9 + 2 + 2 unequal charges on the sphere S³ with the Coulomb repulsion 1/r

13 classical particles lie on the unit sphere in ℝ⁴: 9 of kind A with charge q = 1, 2 of kind B with charge q = 2 and 2 of kind C with charge q = 6. A pair at chord distance r has the energy qq′ times 1/r. Enclose the lowest total energy E₀.

Bounds are rounded outwards (lower ones down, upper ones up). Unless stated otherwise, gaps come from the printed bounds, and shares of the gap are rounded so that they add up.

With t = x·y = 1 − r²/2, two unit charges have f(t) = 1/(2 − 2t)^(1/2). The zonal polynomials of S³ are P₁ = t, P₂ = (4t² − 1)/3, P₃ = 2t³ − t, P₄ = (16t⁴ − 12t² + 1)/5, … By the addition theorem, Σ_ij z_i z_j P_k(t_ij) ≥ 0 for any weights z.

First take z = q. Then any h = Σ c_k P_k ≤ f with c₁, c₂, … ≥ 0 gives E₀ ≥ [625c₀ − 89h(1)]/2, as Σq = 25 and Σq² = 89. That is the Delsarte–Yudin problem for M = 625/89 ≈ 7.022 equal particles. If their low multipoles vanished, a particle's partners would have Σ t^j = M⟨t^j⟩ − 1, with the uniform average ⟨t^j⟩, that is −1, 0.7556, −1, … The best h of degree m touches f at the nodes t of their Gauss or Radau rule, with weights w, and proves 44.5 Σ w f. The table uses the unrounded t and w.
m | t (w) | f(t) | lower bound
1 | −0.166 (6.02) | 0.6548 | 175.49
2 | −1 (0.74), −0.049 (5.28) | 0.5000, 0.6905 | 178.75

A single h touches f at the same t for all pairs, whatever their charges. Instead give pairs of the kinds a and b their own h_ab = c_ab + Σ G_k[a, b] P_k ≤ f. If the matrices G_k are positive semidefinite, each multipole term T_k = ½ Σ_ij q_i q_j G_k[a_i, a_j] P_k(t_ij) is nonnegative, and E is a constant plus Σ_pairs qq′(f − h_ab) + Σ T_k. A certificate of degree 3, checked in interval arithmetic, is
h_AA = 0.7876 + 0.4912 P₁ + 0.2932 P₂ + 0.1368 P₃
h_AB = 0.78254 + 0.4586 P₁ + 0.247 P₂ + 0.0912 P₃
h_AC = 0.74529 + 0.3526 P₁ + 0.1153 P₂ + 0.008 P₃
h_BB = 0.7744 + 0.4283 P₁ + 0.2082 P₂ + 0.0609 P₃
h_BC = 0.73748 + 0.3293 P₁ + 0.0972 P₂ + 0.0054 P₃
h_CC = 0.70379 + 0.2532 P₁ + 0.0454 P₂ + 0.0006 P₃
The G_k pass an exact positivity test, with determinants 1.1×10⁻⁹, 7.1×10⁻¹⁰, 1.2×10⁻⁹. The constant is qq′c_ab for each pair, less ½q² Σ_k G_k[a, a] for each particle:
E₀ ≥ 36 × 0.7876 + 36 × 0.78254 + 108 × 0.74529 + 4 × 0.7744 + 48 × 0.73748 + 36 × 0.70379 − 4.5 × 0.9212 − 4 × 0.6974 − 36 × 0.2992 = 183.14324.

Semidefinite programs give the best certificates. The middle columns are the dual optimum's nearest shell with at least 0.05 partners, as t (partners), and are uncertified.
degree | A around A | A around B | A around C | B around B | B around C | C around C | lower bound | seconds
1 | 0.055 (8) | 0.013 (9) | −0.172 (9) | −0.03 (1) | −0.223 (2) | −0.452 (1) | 176.97 | 0.07
2 | 0.311 (6.33) | 0.241 (6.78) | −0.077 (8.61) | 0.166 (1) | −0.18 (2) | −0.611 (1) | 181.58 | 0.1
3 | 0.456 (4.69) | 0.329 (5.85) | −0.046 (8.13) | 0.195 (1) | −0.157 (1.78) | −0.493 (1) | 183.160 | 0.1
4 | 0.5 (3.21) | 0.334 (5.61) | 0.012 (8.96) | 0.174 (1) | −0.149 (1.78) | −0.476 (0.37) | 183.612 | 0.2
7 | 0.484 (3.49) | 0.351 (5) | 0.013 (8.83) | 0.196 (1) | −0.14 (1.86) | −0.474 (0.35) | 183.621 | 0.3
14 | 0.484 (3.49) | 0.351 (5) | 0.013 (8.83) | 0.196 (1) | −0.14 (1.86) | −0.474 (0.35) | 183.621 | 0.7

The best of 800 numerical descents has its nearest pairs in these ranges (up to four in a row).
pairs | t (partners) | energy of all such pairs
A around A | 0.59 to 0.43 (3.11), 0.32 (0.44), 0.21 (0.22), −0.12 (0.22) | 27.3639
A around B | 0.43 (1), 0.37 (1), 0.25 to 0.23 (2), −0.14 (1) | 25.1719
A around C | 0.09 to −0.04 (9) | 77.2333
B around B | 0.2 (1) | 3.1536
B around C | −0.07 (2) | 32.8043
C around C | −0.98 (1) | 18.0754
So 183.621 ≤ E₀ ≤ 183.803. Relative to the correlation energy (the 43.68 saved over random positions), the gap is 12% with a single h of degree 2, and with matrices 16% at degree 1, 5.1% at 2, 1.5% at 3, 0.44% at 4, 0.42% at 7 and 0.42% at 14.

From unrounded values, the last gap comes from f − h on AB pairs (19%), T₄ (18%), f − h on AA pairs (16%), T₅ (14%) and other terms, each no larger (33% in all). In the degree-14 certificate, the top eigenvectors of G₁, G₂, …, times the charges, weight a C 4.18, 2.16, 0.07, −1.33, −0.84 times as much as an A, against the charge ratio 6.